Ground-state energy of a 1:2 mixture of point ions with Z = 1 and 2 in 2 dimensions

Classical point ions of the species P and Q, with charges Z = 1 and 2, fill a plane in the proportions 1:2. The pair energy is Z_i Z_j/r. A rigid background of charge density −1 neutralizes them, so a formula unit takes the area 5. Bound E₀, the infimum of the energy per formula unit PQ₂ over all periodic arrangements, with any cell.

Bounds are rounded outwards (lower ones down, upper ones up). Gaps and other differences come from the printed bounds.

Write 1/r = ∫ exp(−τr²) dτ/√(πτ). Each Gaussian is nonnegative and so is its transform, so it contributes at least the larger of 0 and ½[5π/τ − 9], from the mean density and ΣZ² = 9, before the background removes the first term. They cross at τ = (5/9)π. Integrating gives Onsager's smearing bound, E₀ ≥ −2 × 9 × √(5/9) ≥ −13.417.

Neutral crystals can coexist as thick slabs, and their energies add. The table gives Ewald energies per particle. It has the pure crystals and the best compounds tried (overall or for this composition), whose free parameters are tuned within a range.
formula | structure type | if unmixed | change | value, at most
P | triangular | – | – | −1.960515
Q | triangular | – | – | −5.545176
PQ₂ | double rows (b/a = 4.32) | −4.350289 | 0.0026 | −4.347690
PQ₂ | centred honeycomb | −4.350289 | 0.0084 | −4.341880
PQ₂ | snub square | −4.350289 | 0.019 | −4.331772
P₂Q | centred honeycomb | −3.155402 | −0.0011 | −3.156513
P₂Q | double rows (b/a = 2) | −3.155402 | −0.00011 | −3.155513
P₄Q | squares in squares | −2.677447 | −0.00063 | −2.678081
The lowest combination with the right composition is (3/2) Q + (1/2) P₂Q, with E ≤ −13.0525. Here P₂Q is p6mm with a = 2.149, Q at (0, 0), P at (1/3, 2/3).

More generally, replace each pair energy by a smooth h_ij(r) that is no larger. If the matrix of Fourier transforms ĥ_ij(k) is positive semidefinite, the sum of h over all pairs and self-pairs is a sum of squares over k, so keeping k = 0 alone gives E₀ ≥ [Σ n_i n_j ∫(h_ij − v_ij)/5 − Σ n_i h_ii(0)]/2, where n = 1, 2 and v_ij is the true pair energy. A semidefinite program takes h_ij as a Gaussian-smoothed pair energy plus a polynomial in r² times a Gaussian, and interval arithmetic verifies it. Its dual is the relaxed optimum, a set of neighbour shells (uncertified, and counted only above 0.02 neighbours) that no crystal need have. The table has the nearest shell of each kind of pair. Gaps are relative to the size of the upper bound.
method | P around P | Q around P | Q around Q | lower bound | gap | seconds (per Gaussian width)
Gaussians | – | – | – | −13.417 | 2.8% | –
degree 3 | – | 5.44 at 1.32 | 4.31 at 1.55 | −13.0825 | 0.23% | 0.2
degree 7 | 3.38 at 2.26 | 5.08 at 1.31 | 3.98 at 1.52 | −13.0682 | 0.12% | 0.3
degree 15 | 1.66 at 2.15 | 5.07 at 1.31 | 3.94 at 1.51 | −13.0672 | 0.11% | 0.6
degree 25 | 1.69 at 2.16 | 5.07 at 1.31 | 3.94 at 1.51 | −13.0672 | 0.11% | 1.4
So −13.0672 ≤ E₀ ≤ −13.0525. For comparison, Q has 6 Q around Q at 1.52; P₂Q has 3 P around P at 1.24, 3 Q around P at 1.24 and 6 Q around Q at 2.15.

Do the species mix? For one species with Z = 1 at density 1, the same method proves an energy ε of at least −1.9605158 per particle. By scaling, a fully separated state, whatever its crystals, has E ≥ Σ n Z^(3/2) ε ≥ −13.0509, and the pure crystals above give E ≤ −13.0508. The combination above is lower, so mixing saves between 0.0016 and 0.0164 per formula unit.